Moment bounds for a dimer of edge-sharing t₂g ions with nine electrons

The cluster has six orbitals and nine electrons, with model parameters in eV:
- ion A: orbitals xz, yz and xy at ε = 0; U = 1.5, J = 0.3
- ion B: orbitals xz, yz and xy at ε = −0.5; U = 1.5, J = 0.3
Each atom has Σ εᵢnᵢ + U Σ nᵢ↑nᵢ↓, plus Kanamori's (U − 5J/2)nᵢnⱼ − 2J Sᵢ·Sⱼ + J(c†ᵢ↑c†ᵢ↓cⱼ↓cⱼ↑ + h.c.) for each pair of its orbitals. The hopping −t Σσ (c†ᵢσ cⱼσ + h.c.) has t = 1.4 for A(xy)–B(xy); t = −0.2 for A(xz)–B(yz) and A(yz)–B(xz).

E(S) is this finite model's lowest energy with total spin S, measured from 11.6 eV, the rounded minimum without hopping. Do high-degree operators on single atoms or bilinears between atoms give the better lower bound?

Bounds are rounded outwards (lower ones down, upper ones up). Gaps and percentages come from the printed numbers, and those marked ≤ are rounded up.

Writing n(s) for n electrons with spin s, the interacting atoms have these lowest energies at and near their fillings:
- A: 3(1/2) at 2.7; 3(3/2) at 1.8; 4(0) at 5.7; 4(1) at 5.1; 5(1/2) at 9
- B: 4(0) at 3.7; 4(1) at 3.1; 5(1/2) at 6.5; 6(0) at 10.5

Without hopping, a lowest state has 4(1) on A and 5(1/2) on B, at 5.1 + 6.5. With it, numerical eigenvectors give E(1/2) ≤ −2.12205 and E(3/2) ≤ −1.45302. For certified lower bounds we minimize ⟨H⟩ over symmetric moments that make ⟨X†Y⟩ positive semidefinite for X and Y in one list for the whole cluster, in a state annihilated by Σnᵢ − 9, by the total Sᶻ − S and S⁺, and by operators that lead to an impossible sector. The list always has 1, c, c† and the bilinears within each atom.

One route adds the bilinears between atoms, which gives the D, Q and G conditions. The other makes each interacting atom's density matrix positive, and adds the spin-½ parts of its cubic operators c†cc and quintic ones c†c†ccc, with adjoints, in which just one orbital, a hopping one, appears an odd number of times. For example, with A's orbitals numbered in order, the commutator of c₁↑ with that atom's energy is 1.5n₁↓c₁↑ + 0.6n₂↑c₁↑ + 0.9n₂↓c₁↑ − 0.3S⁻₂c₁↓ + 0.3c†₁↓c₂↓c₂↑ + 0.6n₃↑c₁↑ + 0.9n₃↓c₁↑ − 0.3S⁻₃c₁↓ + 0.3c†₁↓c₃↓c₃↑. Spin dressing adds Sᶻc↑ + S⁻c↓, with an ion's spin and another atom's hopping electron.

constraints | moments for each S | seconds | E(1/2) ≥ | E(3/2) ≥ | gap/|E(1/2)|
atomic density matrices | 176, 176 | 0.6 | −2.790 | −1.751 | 31%
those + cubic | 368, 368 | 1.2 | −2.1639 | −1.4552 | 2.0%
those + cubic + quintic | 2368, 2368 | 155 | −2.1592 | −1.45303 | 1.8%
DQG | 156, 156 | 0.3 | −2.1265 | −1.45401 | 0.21%
DQG + atomic density matrices | 232, 232 | 1 | −2.1263 | −1.45401 | 0.20%
both routes | 2380, 2380 | 147 | −2.12243 | −1.45303 | 0.018%
both + spin dressing | 2592, 2592 | 162 | −2.12241 | −1.45303 | 0.017%

For the doublet, which hopping takes down to −2.12 eV, the atomic route leaves 8.3 times the gap that DQG does. The trial states put the quartet 669.03 meV above the doublet, and the table proves at least 669.02 meV. These are some uncertified optimal moments for S = 1/2, each rounded on its own, where a hop is Σσ (c†c + h.c.).

mean of | first row | with cubic | DQG | last row | trial state, symmetrized
electrons in A(xz) | 1.621 | 1.572 | 1.584 | 1.581 | 1.581
electrons in A(xy) | 1.000 | 1.046 | 1.005 | 1.006 | 1.005
electrons in B(xz) | 1.876 | 1.874 | 1.911 | 1.914 | 1.915
electrons in B(xy) | 1.005 | 1.063 | 1.006 | 1.003 | 1.003
spin squared on A | 1.539 | 1.254 | 1.165 | 1.171 | 1.172
spin squared on B | 1.053 | 0.693 | 0.603 | 0.599 | 0.599
hop A(xz)–B(yz) | −0.432 | −0.462 | −0.362 | −0.361 | −0.360
hop A(xy)–B(xy) | 1.989 | 1.838 | 1.903 | 1.907 | 1.907
spin product of A and B | −0.921 | −0.598 | −0.509 | −0.510 | −0.511

Scaling every hopping changes the comparison as follows.

S | factor | E(S) ≤ | with cubic | gap | DQG | gap
1/2 | 0.25 | −0.2317 | −0.3280 | 42% | −0.2400 | 3.6%
1/2 | 0.5 | −0.7762 | −0.8593 | 11% | −0.7837 | 0.97%
1/2 | 2 | −5.0139 | −5.0291 | 0.30% | −5.0159 | 0.040%
1/2 | 4 | −10.94235 | −10.9489 | 0.060% | −10.94308 | ≤0.01%
3/2 | 0.25 | −0.2259 | −0.2316 | 2.5% | −0.2300 | 1.8%
3/2 | 0.5 | −0.6120 | −0.6159 | 0.64% | −0.6143 | 0.38%
3/2 | 2 | −3.19518 | −3.19611 | 0.029% | −3.19548 | ≤0.01%
3/2 | 4 | −6.74291 | −6.74322 | ≤0.01% | −6.74298 | ≤0.01%